Cutting planes from counting electrons and coupling spins: 6 electrons in 6 orbitals of Ti(SH)(CO)⁻ with its Ti–C bond stretched to 2.65 Å

Ti(SH)(CO)⁻, linear at the metal, with its Ti–C bond stretched from 1.97 to 2.65 Å. It lies in the xy plane. Bond lengths in Å: C–O 1.15. We keep 6 electrons in 6 localized ROHF/def2-SVP orbitals of the quintet, and freeze the other 48. Filled in the mean field: 1 = π(C–O). Half filled: 2 = s(Ti), 3 = d(Ti), 4 = dxy(Ti), 5 = dyz(Ti). Empty: 6 = π*(Ti–C–O).

H = Σ h_pq E_pq + ½ Σ (pq|rs)(E_pq E_rs − δ_qr E_ps), where E_pq = a_p†a_q + b_p†b_q, and a and b annihilate up and down electrons. Our bounds are for this finite model, defined by these rounded integrals, with h_pq = h_qp, (pq|rs) = (qp|rs) = (rs|pq) and all others zero. Repulsion integrals under 2 were replaced by their mean field. All energies are in millihartree.
h11 = −1795, h22 = −969, h33 = −1609, h44 = −1513, h55 = −1535, h66 = −1374, h13 = 5, h14 = 8, h16 = −28, h23 = 16, h24 = −16, h26 = −6, h34 = 13, h36 = −10, h46 = −67
(11|11) = 649, (11|22) = 137, (11|33) = 148, (11|44) = 193, (11|55) = 179, (11|66) = 467, (22|22) = 189, (22|33) = 251, (22|44) = 233, (22|55) = 236, (22|66) = 173, (33|33) = 621, (33|44) = 474, (33|55) = 496, (33|66) = 242, (44|44) = 440, (44|55) = 424, (44|66) = 275, (55|55) = 475, (55|66) = 260, (66|66) = 488
(14|14) = 13, (16|16) = 114, (23|23) = 8, (24|24) = 11, (25|25) = 10, (26|26) = 2, (34|34) = 18, (35|35) = 20, (36|36) = 5, (45|45) = 16, (46|46) = 72, (56|56) = 4
(11|13) = −6, (11|14) = −45, (11|16) = 105, (11|26) = 3, (11|34) = 6, (11|36) = −13, (11|46) = −99, (22|14) = 6, (22|16) = −14, (22|23) = −2, (22|34) = −2, (22|36) = 4, (22|46) = 27, (33|14) = 10, (33|16) = −19, (33|23) = −8, (33|24) = 7, (33|34) = −15, (33|36) = 19, (33|46) = 125, (44|14) = 10, (44|16) = −22, (44|23) = −11, (44|24) = 8, (44|26) = 2, (44|34) = −9, (44|36) = 10, (44|46) = 88, (55|14) = 10, (55|16) = −21, (55|24) = 5, (55|34) = −9, (55|36) = 12, (55|46) = 89, (66|14) = 2, (66|16) = −28, (66|23) = −3, (66|26) = 3, (66|34) = 5, (66|36) = −9, (66|46) = −67
(13|14) = 2, (13|16) = −5, (14|16) = −37, (14|46) = 3, (23|46) = −4, (24|34) = −5, (24|46) = 3, (25|35) = 4, (34|36) = 7, (34|46) = −6, (36|46) = 9, (45|56) = 5

How far can a lower bound on the energy E of the lowest quintet be raised by linear inequalities that can be derived by hand, with no new matrix conditions? The variational 2-RDM (two-electron reduced density matrix) lower bound, or bootstrap, is a semidefinite program. Its unknowns are the one- and two-body moments (expectation values), and it minimizes ⟨H⟩ under conditions that the true state meets. The moments that it finds, the minimizer, need not be those of any state. They can be taken real, and averaged over spin rotations and the changes of orbitals' signs that leave H unchanged. For an open shell, averaging over rotations makes the program smaller but the bound weaker. We start with the sum rules ⟨N⟩ = 6, ⟨E_pq N⟩ = 6⟨E_pq⟩ and ⟨S²⟩ = 6, and with ⟨O†O⟩ ≥ 0 for every O that removes two electrons (the P condition), adds two (Q) or moves one (G). At each step we try several further conditions, and keep the cheapest that gains at least nine tenths as much as the best.

For orbital 1, say, α1 = a1†a1, β1 = b1†b1, α1′ = 1 − α1, n1 = E11, m1 = 2 − n1, q1 = n1 − 1, S1 is its spin, and z1, s1 and d1 project on zero, single and double occupation. A configuration lists the number of electrons in each orbital. The upper bound comes from a trial state, here the lowest quintet eigenvector, at −5248.766. Its main configurations, with their weights rounded down, are 211110 98.5%, 011112 1.1%, 011211 0.16%, 111111 0.12%, 211011 0.03%, 111210 0.02%. Numbers are computed in floating point unless they are called proved. Proved bounds are rounded outwards. Unproved energies and gains can be off by 1 in their last digit, as we round them so that they add up. Working uses the printed numbers, an expectation value given without working uses the unrounded moments, and a 0 may be a small number rounded.

Step 1. P, Q and G give −5250.905, which leaves a gap of 2.139. We show a few of the moments, rounded, in units of 10⁻⁴. We mostly pick ones that differ a lot from the trial state's, or that a test below depends on.
moment | meaning | trial state | minimizer
d6 | π*(Ti–C–O) doubly occupied | 113 | 172
z1 | π(C–O) empty | 130 | 166
S1·S3 | spin correlation of π(C–O) and d(Ti) | 1 | 83
S1·S5 | spin correlation of π(C–O) and dyz(Ti) | 1 | 88
S4·S6 | spin correlation of dxy(Ti) and π*(Ti–C–O) | −2 | −114
E64 | an electron from dxy(Ti) to π*(Ti–C–O) | 151 | −13
E61² | a pair from π(C–O) to π*(Ti–C–O) | −2111 | −2347
Against the trial state, the minimizer changes the terms of H that move no electrons by +9.52. Among the others, it saves most on moving an electron from dxy(Ti) to π*(Ti–C–O) (−6.87), then a pair from π(C–O) to π*(Ti–C–O) (−2.70).

To find the numbered tests, we scan thousands of simple inequalities at the minimizer, and pick a few that it breaks, favouring short ones with a large estimated gain.

(1) While π(C–O) holds one electron, the other orbitals have spin 3/2 or 5/2, to make 2 in all. Then S1·S = ½(S² + S1² − (S − S1)²) is 3/2 or −1. So S1·S ≤ (3/2) s1.
⟨S1·S⟩ = ⟨¾ s1 + S1·S2 + S1·S3 + S1·S4 + S1·S5 + S1·S6⟩ = ¾(26) + 55 + 83 + 26 + 88 + (−11) = 260.5
⟨(3/2) s1 − S1·S⟩ = (3/2)(26) − 260.5 = −221.5, which is impossible. The trial state gives 14.2.

(2) X = β1′ + β5 + α6 − α1′ − β6 takes integer values, so X(X − 1) ≥ 0.
⟨½X(X − 1)⟩ = ⟨α1′ + β6 − α1′β1′ − α1′β5 + β1′β5 − α1′α6 + β1′α6 + α1′β6 − β1′β6 + β5α6 − β5β6 − α6β6⟩ = 179 + 185 − 166 − 119 + 60 − 167 + 159 + 159 − 167 + 63 − 122 − 172 = −108, which is impossible. The trial state gives 8.4.

(3) The spin of dyz(Ti) can couple to π(C–O) only while that holds one electron, and S1·S5 is −¾ in a singlet and ¼ in a triplet. So S1·S5 ≤ ¼ s1.
⟨¼ s1 − S1·S5⟩ = ¼(26) − 88 = −81.5, which is impossible. The trial state gives 2.3.

A condition's cost is its number of Lagrange multipliers: one for an equation or inequality, and r(r + 1)/2 for each spin block with r rows, which makes 2034 for P, Q and G. Its gain is the rise in the bound when we add it and solve again.
condition | cost | gain
(1) alone | 1 | 0.442
(2) alone | 1 | 0.288
(3) alone | 1 | 0.150
(1), (2) and (3) | 3 | 0.453
(1) for every choice of orbitals | 6 | 0.933
(3) for every choice of orbitals | 30 | 0.955
(2) for every choice of orbitals | 60 | 0.592
We keep (1) for every choice of orbitals, and the gap falls to 1.206.

Step 2.
moment | meaning | trial state | minimizer
m1q4 | holes in π(C–O) times excess electrons in dxy(Ti) | 35 | −77
q4n6 | excess electrons in dxy(Ti) times electrons in π*(Ti–C–O) | 12 | −104
S1·S3 | spin correlation of π(C–O) and d(Ti) | 1 | 53
S1·S4 | spin correlation of π(C–O) and dxy(Ti) | 2 | 33
E64 | an electron from dxy(Ti) to π*(Ti–C–O) | 151 | 15

(4) X = α4 + β4 + α6 − 1 takes integer values, so X(X − 1) ≥ 0.
⟨½X(X − 1)⟩ = ⟨1 − α4 − β4 − α6 + α4β4 + α4α6 + β4α6⟩ = 10000 − 5002 − 5002 − 164 + 17 + 49 + 63 = −39, which is impossible. The trial state gives 10.3. Mixing in 39/49.3 ≈ 79% of the trial state would repair it, so alone it can close at most that much of the gap.

(5) An orbital that is empty or doubly occupied acts as a spin ½ (Anderson's pseudospin), which adding a pair flips. W = ¼[(n1 − 1)(n4 − 1) − (E14² + E41²)] is a product of the pseudospins of π(C–O) and dxy(Ti). It is ¼ or −¾ if neither is singly occupied, and otherwise 0. So W ≤ ¼(1 − s4).
⟨¼(1 − s4) − W⟩ = ⟨¼ − ¼ q4 − ¼ s4 + ¼ m1q4 + ½ E41²⟩ = 2500 − ¼(4) − ¼(9969) + ¼(−77) + ½(−3) = −14, which is impossible. The trial state gives 2.8. So alone it can close at most 14/16.8 ≈ 83% of the gap.

(6) W = S1·S5 − 3 S1·S4 vanishes unless π(C–O) has an unpaired electron. If only orbital 5 has one too, W ≥ −¾, and if only 4 has, W ≥ −¾. If both have, W is −½ in the quartet and ½ ± ½√13 in the doublets. So, rounding down, W ≥ −(11/8) s1.
⟨(11/8) s1 + S1·S5 − 3 S1·S4⟩ = (11/8)(29) + (−42) − 3(33) ≈ −101, which is impossible. The trial state gives 16.8.

condition | cost | gain
(4) alone | 1 | 0.101
(5) alone | 1 | 0.051
(6) alone | 1 | 0.038
(4), (5) and (6) | 3 | 0.155
(4) for every choice of orbitals | 30 | 0.145
(5) for every choice of orbitals | 30 | 0.102
(3) for every choice of orbitals | 30 | 0.103
(2) for every choice of orbitals | 60 | 0.000
(6) for every choice of orbitals | 120 | 0.058
The last addition has cut the gain of (3) for every choice of orbitals from 0.955 to 0.103. We keep (4), (5) and (6), and the gap falls to 1.051.

Step 3.
moment | meaning | trial state | minimizer
d6 | π*(Ti–C–O) doubly occupied | 113 | 140
q2n6 | excess electrons in s(Ti) times electrons in π*(Ti–C–O) | 0 | 83
S2·S6 | spin correlation of s(Ti) and π*(Ti–C–O) | 5 | 42
S3·S6 | spin correlation of d(Ti) and π*(Ti–C–O) | 5 | 31
E64 | an electron from dxy(Ti) to π*(Ti–C–O) | 151 | 32

(7) Let T = S1 + S6, the spin of π(C–O) and π*(Ti–C–O), and R = S − T. They must couple to spin 2, so T·S = ½(S² + T² − R²) is 0 if T² = 0, and otherwise has these ranges: T² = ¾, −1 to 3/2; T² = 2, −2 to 3. So 2 T² − T·S ≥ 0.
⟨T²⟩ = ⟨¾ s1 + ¾ s6 + 2 S1·S6⟩ = ¾(27) + ¾(44) + 2(−11) ≈ 31
⟨T·R⟩ = ⟨S1·S2 + S1·S3 + S1·S4 + S1·S5 + S2·S6 + S3·S6 + S4·S6 + S5·S6⟩ = −12 + (−4) + 21 + 26 + 42 + 31 + (−19) + (−9) = 76
With T·S = T² + T·R, ⟨2 T² − T·S⟩ = ⟨T² − T·R⟩ = 31 − 76 = −45, which is impossible. The trial state gives 0.8.

(8) X = α2 + β2 − α6 takes integer values, so X(X − 1) ≥ 0.
⟨½X(X − 1)⟩ = ⟨α6 + α2β2 − α2α6 − β2α6⟩ = 162 + 16 − 115 − 88 = −25, which is impossible. The trial state gives 0.2.

(9) W = ¼[(n2 − 1)(n6 − 1) + (E26² + E62²)] is a product of the pseudospins of s(Ti) and π*(Ti–C–O). It is ¼ or −¾ if neither is singly occupied, and otherwise 0. So W ≤ ¼(1 − s2).
⟨¼(1 − s2) − W⟩ = ⟨¼ + ¼ q2 − ¼ s2 − ¼ q2n6 − ½ E62²⟩ = 2500 + ¼(15) − ¼(9984) − ¼(83) − ½(2) = −14, which is impossible. The trial state gives 0.1.

condition | cost | gain
(7) alone | 1 | 0.102
(8) alone | 1 | 0.081
(9) alone | 1 | 0.045
(7), (8) and (9) | 3 | 0.203
(7) for every choice of orbitals | 15 | 0.115
(8) for every choice of orbitals | 30 | 0.082
(9) for every choice of orbitals | 30 | 0.046
(3) for every choice of orbitals | 30 | 0.070
(2) for every choice of orbitals | 60 | 0.000
We keep (7), (8) and (9), and the gap falls to 0.848.

Step 4.
moment | meaning | trial state | minimizer
m1q5 | holes in π(C–O) times excess electrons in dyz(Ti) | 0 | 24
S1·S2 | spin correlation of π(C–O) and s(Ti) | 1 | −37
S1·S4 | spin correlation of π(C–O) and dxy(Ti) | 2 | 18
S2·S6 | spin correlation of s(Ti) and π*(Ti–C–O) | 5 | 52
E64 | an electron from dxy(Ti) to π*(Ti–C–O) | 151 | 43
Against the trial state, the minimizer changes the terms of H that move no electrons by +3.06. Among the others, it saves most on moving an electron from dxy(Ti) to π*(Ti–C–O) (−2.05), then a pair from π(C–O) to π*(Ti–C–O) (−0.83).

(10) X = α5 + β5 − α1′ takes integer values, so X(X − 1) ≥ 0.
⟨½X(X − 1)⟩ = ⟨α1′ − α1′α5 − α1′β5 + α5β5⟩ = 156 − 77 − 91 + 0 = −12, which is impossible. The trial state gives 0.

(11) W = S1·S2 − 3 S1·S4 vanishes unless π(C–O) has an unpaired electron. If only orbital 2 has one too, W ≥ −¾, and if only 4 has, W ≥ −¾. If both have, W is −½ in the quartet and ½ ± ½√13 in the doublets. So, rounding down, W ≥ −(11/8) s1.
⟨(11/8) s1 + S1·S2 − 3 S1·S4⟩ = (11/8)(25) + (−37) − 3(18) ≈ −57, which is impossible. The trial state gives 16.8. So alone it can close at most 57/73.8 ≈ 77% of the gap.

(12) The spin of s(Ti) can couple to π*(Ti–C–O) only while that holds one electron. So S2·S6 ≤ ¼ s6.
⟨¼ s6 − S2·S6⟩ = ¼(56) − 52 = −38, which is impossible. The trial state gives 3.8.

condition | cost | gain
(10) alone | 1 | 0.008
(11) alone | 1 | 0.006
(12) alone | 1 | 0.007
(10) for every choice of orbitals | 30 | 0.024
(12) for every choice of orbitals | 30 | 0.024
(3) for every choice of orbitals | 30 | 0.024
(2) for every choice of orbitals | 60 | 0.000
(11) for every choice of orbitals | 120 | 0.007
We keep (10) for every choice of orbitals, and the gap falls to 0.824.

Step 5.
moment | meaning | trial state | minimizer
q4 | excess electrons in dxy(Ti) | 15 | 4
S1·S2 | spin correlation of π(C–O) and s(Ti) | 1 | −40
S2·S6 | spin correlation of s(Ti) and π*(Ti–C–O) | 5 | 53
E64 | an electron from dxy(Ti) to π*(Ti–C–O) | 151 | 42
E64² | a pair from dxy(Ti) to π*(Ti–C–O) | −1 | −24

(13) W = ¼[(n4 − 1)(n6 − 1) − (E46² + E64²)] is a product of the pseudospins of dxy(Ti) and π*(Ti–C–O). It is ¼ or −¾ if neither is singly occupied, and otherwise 0. So W ≤ ¼(1 − s4).
⟨¼(1 − s4) − W⟩ = ⟨¼ + ¼ q4 − ¼ s4 − ¼ q4n6 + ½ E64²⟩ = 2500 + ¼(4) − ¼(9978) − ¼(−12) + ½(−24) = −2.5, which is impossible. The trial state gives 5.7. So alone it can close at most 2.5/8.2 ≈ 30% of the gap.

(14) The spin of π(C–O) can't pair fully with s(Ti) and π*(Ti–C–O) at once. They have spin j ≤ 1, and its product with a spin ½ is at least −(j + 1)/2. So S1·(S2 + S6) ≥ −s1.
⟨s1 + S1·S2 + S1·S6⟩ = 24 + (−40) + (−6) = −22, which is impossible. The trial state gives 7.3. So alone it can close at most 22/29.3 ≈ 75% of the gap.

condition | cost | gain
(13) alone | 1 | 0.002
(14) alone | 1 | 0.003
(13) for every choice of orbitals | 30 | 0.002
(3) for every choice of orbitals | 30 | 0.028
(12) for every choice of orbitals | 30 | 0.028
(14) for every choice of orbitals | 60 | 0.003
We keep (3) for every choice of orbitals, and the gap falls to 0.796.

Erdahl's T1 condition is ⟨O†O + OO†⟩ ≥ 0 for any sum O of products of three annihilators. The three-body terms cancel. T2 is like T1, but for products of a creator followed by two annihilators. T2′ extends T2 by letting each of its two squares add its own single annihilators, on any of the same orbitals, to O.
These five additions cost 72, and close 63% of the gap. Leaving out each addition in turn would lose 0.137, 0.000, 0.109, 0.028 and 0.028. So (4), (5) and (6) could now be dropped. For comparison, P, Q and G would leave 0.052 with all of T1 at a cost of 2695, or 0.017 with all of T2′ at a cost of 30201. On top of all of T2′, our inequalities would still gain 0.003, so it doesn't imply them all.

For the member of the multiplet with Sz = S, which S₊ annihilates, instead of the average over rotations, P, Q and G alone would cost 5772 and leave an energy gap of 0.000.

For the conditions that we kept, the Lagrange multipliers write H as a constant plus terms with nonnegative expectation values (a sum-of-squares certificate, too long to print). Rounding them and the trial state, checking in exact arithmetic and rounding the result outwards proves −5249.562 ≤ E ≤ −5248.766.
Evaluating the certificate in the trial state shows where the remaining gap is, rounded so as to add up: 0.340 in P, 0.080 in Q, 0.360 in G, 0.001 in (1) for every choice of orbitals, 0.004 in (7), (8) and (9) and 0.011 in (3) for every choice of orbitals. The other conditions have under 0.001 each.